Does a four-body molecule of mass ratio 5 lie below its two atoms?

In the 3D continuum and in atomic units, two particles of mass 5 and charge 1 and two of mass 1 and charge −1 interact by Coulomb forces alone. No exchange symmetry is imposed. Bound E, the bottom of the spectrum at zero total momentum.

Final and intermediate bounds are rounded outwards (lower ones down, upper ones up), with their coefficients rounded in the safe direction. Gaps come from the printed bounds.

1. Hylleraas and Ore's state. Call the positive particles 3 and 4, a distance R apart. Take ψ = φ + χ, with φ = exp(−(3r₁₃ + r₁₄ + 3r₂₄ + r₂₃)/2) and χ the same with 1 and 2 swapped. ψ is also unchanged by swapping 3 with 4, or (1, 2) with (3, 4). So the two repulsions, the four attractions and the four ⟨p²⟩ are each equal, and χ² counts as φ². At fixed R the integrals over 1 and 2 factor into convolutions, here divided by 4π.
For φ², in units of 1/64, e^(−3r) with e^(−r) gives f = −(3/R − 6)e^(−R) + (3/R + 2)e^(−3R). A factor 1/r on the first gives g = −(2/R − 8)e^(−R) + (2/R)e^(−3R) and one on the second gives h = (6/R)e^(−R) − (6/R + 8)e^(−3R).
The norm is ∫f²R² = 445/108, each repulsion is ∫f²R = 11/18 + 9·ln(4/3) ≈ 3.20025, and the attractions are ∫fgR² = 119/18 and ∫fhR² = 181/54. By parts, each p² gives (3∫fgR² + ∫fhR²)/2 = 313/27.
For φχ, in units of 1/96, e^(−2r) with e^(−2r) gives f = (3 + 6R + 4R²)e^(−2R). A factor 1/r on the first gives g = (6 + 12R)e^(−2R).
The norm is ∫f²R² = 297/64, each repulsion is ∫f²R = 75/16, and the attractions are ∫fgR² = 189/32. With θ the angle at 1, ∇₁φ·∇₁χ = (3/2 + (5/2)·cos θ)φχ, and by parts 1 + cos θ averages like 1/r₁₃. So each p² gives (5/2)∫fgR² − ∫f²R² = 81/8.
Adding them with the weights 1 and (2/3)², the squared ratio of their units, ⟨pᵢ²⟩ ≤ 2.60278 for all four, and the four attractions less the two repulsions are at least 3.21189. As Σ 1/(2mᵢ) = 1.2, the best dilation gives E ≤ −3.21189²/(4·1.2·2.60278) ≤ −0.8257. Two separate atoms do better: E ≤ −5/6 ≤ −0.8333.

2. Equal shares. Drop the repulsions, and let each particle split its kinetic energy equally among its attractive pairs. Each of the 4 pairs is a hydrogen atom, ak² − 1/r ≥ −1/(4a), where k is conjugate to r and a = 1/20 + 1/4 = 0.3. So E ≥ −4/(4·0.3) = −10/3 ≥ −3.3334.

3. Tuned shares. Write the momenta as Q/2 + uᵢ for the positive particles and −Q/2 + vⱼ for the negative ones, where Σ uᵢ = Σ vⱼ = 0. Let S = Σ uᵢ² and S′ = Σ vⱼ². The commutators of rᵢⱼ with uᵢ, −vⱼ and Q are 1/2, 1/2 and 1 times the canonical one. The kinetic energy is S/10 + S′/2 + 0.3Q². Since (1/2)·0.352 + (1/2)·0.787 + 0.4305 = 1, k = 0.352uᵢ − 0.787vⱼ + 0.4305Q is conjugate to rᵢⱼ, and Σ k² ≤ 0.24781S + 1.2388S′ + 0.74133Q². With a = 0.403, aΣ k² is at most the kinetic energy, term by term, so E ≥ −4/(4·0.403) = −1000/403 ≥ −2.4814.

4. Onsager's argument. Split 1/r = w + s with s = δ/(e^(δr) − 1). At wavenumber cδ, w's Fourier transform is proportional to 1/c² − Σ 2n/(n² + c²)², which is positive (Mathieu). So Σ qᵢqⱼw ≥ 0 with i = j included, and w(0) = δ/2. The w terms of all pairs are at least −(2 + 2)δ/4. Of the s terms keep only the attractions, with the last step's a and Hulthén's ak² − s ≥ −(1 − aδ)²/(4a):
E ≥ −4(1 − 0.403δ)²/(4·0.403) − δ ≥ −2.4814 + δ − 0.403δ². At δ = 1.2, E ≥ −1.8618.

Result: −1.8618 ≤ E ≤ −0.8333. Relative to the binding of two separate atoms, 5/6, the gaps are 300% (equal shares), 198% (tuned shares) and 123% (Onsager). Two separate atoms of reduced mass 5/6 have the energy −5/6. With exponents in the ratio 3 : 1 the trial state stays above that, so it proves no binding, and says nothing against it either. Both energies scale with the reduced mass, so that holds at every mass ratio.